Sturmian bounds for H₆⁵⁺ as a piece of the simple cubic lattice

Nuclei 1–6, each of charge 1, are fixed at (0,0,1), (1,0,0), (1,0,1), (1,1,0), (1,1,1) and (2,1,1), in units of 2.5. An electron in ℝ³, at distances r₁, …, r₆ from them, has H = −½Δ − 1/r₁ − … − 1/r₆ in atomic units. We enclose its ground energy E.

Bounds are rounded outwards (lower ones down, upper ones up), and the ratios Mv/v up for E's lower bound and down for its upper one. Gaps and percentages of −E come from the printed bounds.

The point group C₂ makes the sites within {1,6}, {2,4} and {3,5} equivalent. The table gives the distances Rᵢⱼ, the potential of the other charges Zⱼ, and ⟨H⟩ (rounded up) in each nucleus's own 1s orbital. Distances, overlaps and matrices are shown rounded, but used unrounded.
site | to 1 | to 2 | to 3 | to 4 | to 5 | to 6 | Σ Zⱼ/Rᵢⱼ | 1s energy
1 | 0 | 3.54 | 2.5 | 4.33 | 3.54 | 5.59 | 1.38 | −1.86
2 | 3.54 | 0 | 2.5 | 2.5 | 3.54 | 4.33 | 1.60 | −2.07
3 | 2.5 | 2.5 | 0 | 3.54 | 2.5 | 3.54 | 1.77 | −2.23
Site 3 gives E ≤ −2.23, and merging all 6 units of charge gives E ≥ −18.

In the inner product of −½Δ + k²/2, k/rᵢ = Σₙ Pᵢₙ/n, where Pᵢₙ projects on the n² Sturmians of shell n about site i (hydrogen orbitals, all with exponent k). So H ≥ −k²/2 exactly when K = Σ ZᵢPᵢₙ/n is at most k (Birman–Schwinger). Past shell N, replacing 1/n by 1/(N+1) raises K and gives a lower bound on E, while replacing it by 0 gives an upper bound. As Σₙ Pᵢₙ = 1, either leaves a finite matrix.

For N = 1, K ≤ 3 + ½Σ ZᵢPᵢ₁, and that sum's nonzero eigenvalues are those of Mᵢⱼ = S(Rᵢⱼ)Zⱼ, with the overlap S(R) = (1+kR)e^(−kR). For a positive v, the top one lies between the least and greatest (Mv)ᵢ/vᵢ (Collatz–Wielandt). At k = 3.55, S(2.5) = 0.0014 and the rest are under 0.0005. With v = 1 the greatest ratio is 1.005. So K ≤ 3 + 1.005/2 ≤ 3.55, and E ≥ −6.30125.
For the upper bound, K ≥ Σ ZᵢPᵢ₁. At k = 1.37, S(2.5) = 0.144, S(3.54) = 0.046, S(4.33) = 0.018 and S(5.59) = 0.0041. Here are M, with its columns summed over equivalent sites, and a v:
M | 1,6 | 2,4 | 3,5 | v | Mv/v
1 | 1.004 | 0.064 | 0.190 | 2 | 1.385
2 | 0.064 | 1.144 | 0.190 | 3 | 1.377
3 | 0.190 | 0.190 | 1.144 | 3 | 1.460
So K reaches 1.377 ≥ 1.37, and E ≤ −0.93845.

More shells, with k tuned, give these bounds in interval arithmetic. Only functions invariant under C₂ are needed, as the ground state is positive.
N | functions | tail 6/(N+1) | lower | upper | gap/(−E) | time
1 | 3 | 3 | −6.14 | −0.97 | 209% | 20 ms
2 | 15 | 2 | −3.61 | −1.43 | 88% | 10 ms
3 | 42 | 3/2 | −2.77 | −1.90 | 35% | 10 ms
4 | 90 | 6/5 | −2.57 | −2.23 | 14% | 20 ms
6 | 273 | 6/7 | −2.500 | −2.450 | 2.0% | 50 ms
8 | 612 | 2/3 | −2.488 | −2.467 | 0.85% | 0.3 s
12 | 1950 | 6/13 | −2.4826 | −2.4766 | 0.24% | 3.7 s
From N = 8 to 12 the gap falls like N^−3.1. The upper bound passes site 3's −2.23 by N = 6. An uncertified Ritz calculation in 294 Gaussians gives −2.4803.

A cut only misprices the weight beyond it. Here, uncertified, are the N = 12 trial state's weights ⟨Pᵢₙ⟩ in percent, the Gaussians' ⟨1/rᵢ⟩ = −∂E/∂Zᵢ, and the same derivative of the N = 2 lower bound.
site | n=1 | 2 | 3 | 4 | 5 | 6 | n>6 | ⟨1/rᵢ⟩ | at N=2
1 | 1.7 | 5.9 | 18.2 | 31.7 | 26.3 | 9.6 | 6.6 | 0.348 | 0.959
2 | 8.1 | 16.1 | 27.5 | 28.2 | 13.0 | 2.7 | 4.4 | 0.477 | 1.15
3 | 21.5 | 26.5 | 26.2 | 17.1 | 5.5 | 1.0 | 2.2 | 0.656 | 1.33
So ⟨−½Δ⟩ ≈ −2.480 + 2×0.348 + 2×0.477 + 2×0.656 ≈ 0.48. Cutting only some sites from 8 shells to 2 drops the lower bound from −2.488 to −2.805 for {1,6} (13% of −E), −2.724 for {2,4} (9.5%) and −2.612 for {3,5} (5.0%).

Changing the charge of {3,5}, at N = 8:
charge | E
0.25 | [−1.736, −1.714]
0.5 | [−1.948, −1.928]
0.75 | [−2.191, −2.173]
1 | [−2.488, −2.467]
1.25 | [−2.856, −2.816]
1.5 | [−3.296, −3.216]
E is concave in it, with slope −2⟨1/r₃⟩. So the chords from 1 to 0.75 and 1.25 prove 0.55 ≤ ⟨1/r₃⟩ ≤ 0.778.